A wire network of nine cells at flux 1/12 per square

· 1 · · · ·
· 2 · · · ·
· 3 4 · · ·
· 5 5 5 6 7
8 5 5 9 · ·

Equal digits mark the unit squares of one cell, and thin wires follow the cells' outlines. With f = 1/12 flux quanta per square, bound the lowest eigenvalue λ of (−i d/ds − a)², where a is the vector potential along a wire and junctions are Kirchhoff. In a superconductor, λ sets the Little–Parks shift of Tc.

Bounds are rounded outwards (lower ones down, upper ones up). Percentages come from the printed bounds.

From the picture's lower left corner, the junctions are at A(1, 4), B(2, 4), C(1, 3), D(2, 3), E(1, 2), F(2, 2), G(3, 2), H(4, 2), I(5, 2), J(1, 1), K(4, 1), L(5, 1), M(1, 0), N(3, 0). A ring of length P whose flux is δ from an integer costs at least (2πδ/P)². Share out each wire's kinetic energy among rings:

cells enclosed | wires | P | flux | level | share | share×level ≥
1 | AB AB′ | 4 | 1/12 | π²/576 | 1/2 | 0.0085
4 | DF DG FG | 4 | 1/12 | π²/576 | 1/2 | 0.0085
7 | IL IL′ | 4 | 1/12 | π²/576 | 1/2 | 0.0085
8 | JM JM′ | 4 | 1/12 | π²/576 | 1/2 | 0.0085
9 | KN KN′ | 4 | 1/12 | π²/576 | 1/2 | 0.0085
1, 2 | AB′ AC BD CD | 6 | 1/6 | π²/324 | 1/2 | 0.0152
2, 3 | AB AC BD CE DF EF | 6 | 1/6 | π²/324 | 1/2 | 0.0152
6, 7 | HI HK IL′ KL | 6 | 1/6 | π²/324 | 1/2 | 0.0152
5, 6, 8 | EF EJ FG GH HI IL JM′ KL KN′ MN | 14 | 7/12 | 25π²/7056 | 1/2 | 0.0174
3, 4, 5, 9 | CD CE DG EJ GH HK JM KN MN | 12 | 2/3 | π²/324 | 1/2 | 0.0152

No wire's shares may exceed 1 in all, and each wire collects share×level from every ring through it. The phase θ is for later.

wire | cells beside it | ℓ | θ = 2πf∫x dy | share used | cost per probability
AB | 1, 2 | 1 | 0 | 1 | 0.0085 + 0.0152 = 0.0237
AB′ | 1 | 3 | −π/6 | 1 | 0.0085 + 0.0152 = 0.0237
AC | 2 | 1 | −π/6 | 1 | 0.0152 + 0.0152 = 0.0304
BD | 2 | 1 | −π/3 | 1 | 0.0152 + 0.0152 = 0.0304
CD | 2, 3 | 1 | 0 | 1 | 0.0152 + 0.0152 = 0.0304
CE | 3 | 1 | −π/6 | 1 | 0.0152 + 0.0152 = 0.0304
DF | 3, 4 | 1 | −π/3 | 1 | 0.0085 + 0.0152 = 0.0237
DG | 4 | 2 | −π/2 | 1 | 0.0085 + 0.0152 = 0.0237
EF | 3, 5 | 1 | 0 | 1 | 0.0152 + 0.0174 = 0.0326
EJ | 5 | 1 | −π/6 | 1 | 0.0174 + 0.0152 = 0.0326
FG | 4, 5 | 1 | 0 | 1 | 0.0085 + 0.0174 = 0.0259
GH | 5 | 1 | 0 | 1 | 0.0174 + 0.0152 = 0.0326
HI | 6 | 1 | 0 | 1 | 0.0152 + 0.0174 = 0.0326
HK | 5, 6 | 1 | −2π/3 | 1 | 0.0152 + 0.0152 = 0.0304
IL | 6, 7 | 1 | −5π/6 | 1 | 0.0085 + 0.0174 = 0.0259
IL′ | 7 | 3 | −π | 1 | 0.0085 + 0.0152 = 0.0237
JM | 5, 8 | 1 | −π/6 | 1 | 0.0085 + 0.0152 = 0.0237
JM′ | 8 | 3 | 0 | 1 | 0.0085 + 0.0174 = 0.0259
KL | 6 | 1 | 0 | 1 | 0.0152 + 0.0174 = 0.0326
KN | 9 | 2 | −2π/3 | 1 | 0.0085 + 0.0152 = 0.0237
KN′ | 5, 9 | 2 | −π/2 | 1 | 0.0085 + 0.0174 = 0.0259
MN | 5 | 2 | 0 | 1 | 0.0174 + 0.0152 = 0.0326

The cheapest wire bounds the whole, so λ ≥ 0.0237, set by AB, AB′, DF, DG, IL′, JM and KN. From above, London's trial state has constant modulus. If its phase winds (0, 0, 0, 0, 1, 0, 0, 0, 0) times around the cells, its loop currents 2πj obey Kirchhoff's equations, with lengths as resistances and winding − flux as the source:

4j₁ − j₂ = −1/12
−j₁ + 4j₂ − j₃ = −1/12
−j₂ + 4j₃ − j₄ − j₅ = −1/12
−j₃ + 4j₄ − j₅ = −1/12
−j₃ − j₄ + 10j₅ − j₆ − j₈ − 2j₉ = 1 − 5/12
−j₅ + 4j₆ − j₇ = −1/12
−j₆ + 4j₇ = −1/12
−j₅ + 4j₈ = −1/12
−2j₅ + 4j₉ = −1/12

Thus j ≈ (−0.028997, −0.032656, −0.018294, −0.011762, 0.054578, −0.013224, −0.024139, −0.007189, 0.006455), and Σj×(right side) ≈ 0.042654. Times 4π², over the total length 32, this gives λ ≤ 0.05263. The windings (0, 0, 0, 0, 0, 0, 0, 0, 0) give the next-lowest value, 0.07644.

Solving on each wire gives an exact count. The levels below k² number Σ⌊kℓ/π⌋ plus the negative pivots of the Hermitian matrix with diagonal Σ cot kℓ and off-diagonals −Σexp(iθ)/sin kℓ.

Here every kℓ is below π, so only the pivots count.

k | pivots, A to N | count
0.223 | 10.1, 6.55, 10.1, 8.53, 10.3, 7.69, 5.76, 9.68, 7.97, 6.16, 10.2, 2.09, 1.32, 0.0073 | 0
0.2231 | 10.1, 6.54, 10.1, 8.52, 10.3, 7.69, 5.75, 9.67, 7.97, 6.16, 10.2, 2.09, 1.32, −0.0011 | 1

The count gives 0.049729 ≤ λ ≤ 0.049774. The rings reach 48% of that upper bound, and London's exceeds it by 5.7%.

The three methods at this and other fields:

flux f | rings' bound, best shares | λ | London's bound | windings
1/16 | 0.0191 | 0.0404 to 0.0405 | 0.0430 | (0, 0, 0, 0, 0, 0, 0, 0, 0)
1/12 | 0.0246 | 0.049729 to 0.049774 | 0.0527 | (0, 0, 0, 0, 1, 0, 0, 0, 0)
1/8 | 0.0328 | 0.0547 to 0.0549 | 0.0571 | (0, 0, 0, 0, 1, 0, 0, 0, 0)
3/16 | 0.0561 | 0.117 to 0.118 | 0.136 | (0, 0, 0, 0, 1, 0, 0, 0, 0)
1/4 | 0.0762 | 0.184 to 0.185 | 0.229 | (0, 0, 0, 0, 2, 0, 0, 0, 0)
3/8 | 0.0385 | 0.294 to 0.295 | 0.429 | (0, 0, 1, 0, 2, 0, 0, 0, 0)
1/2 | 0.0893 | 0.375 to 0.376 | 0.505 | (0, 1, 0, 1, 2, 1, 0, 1, 1)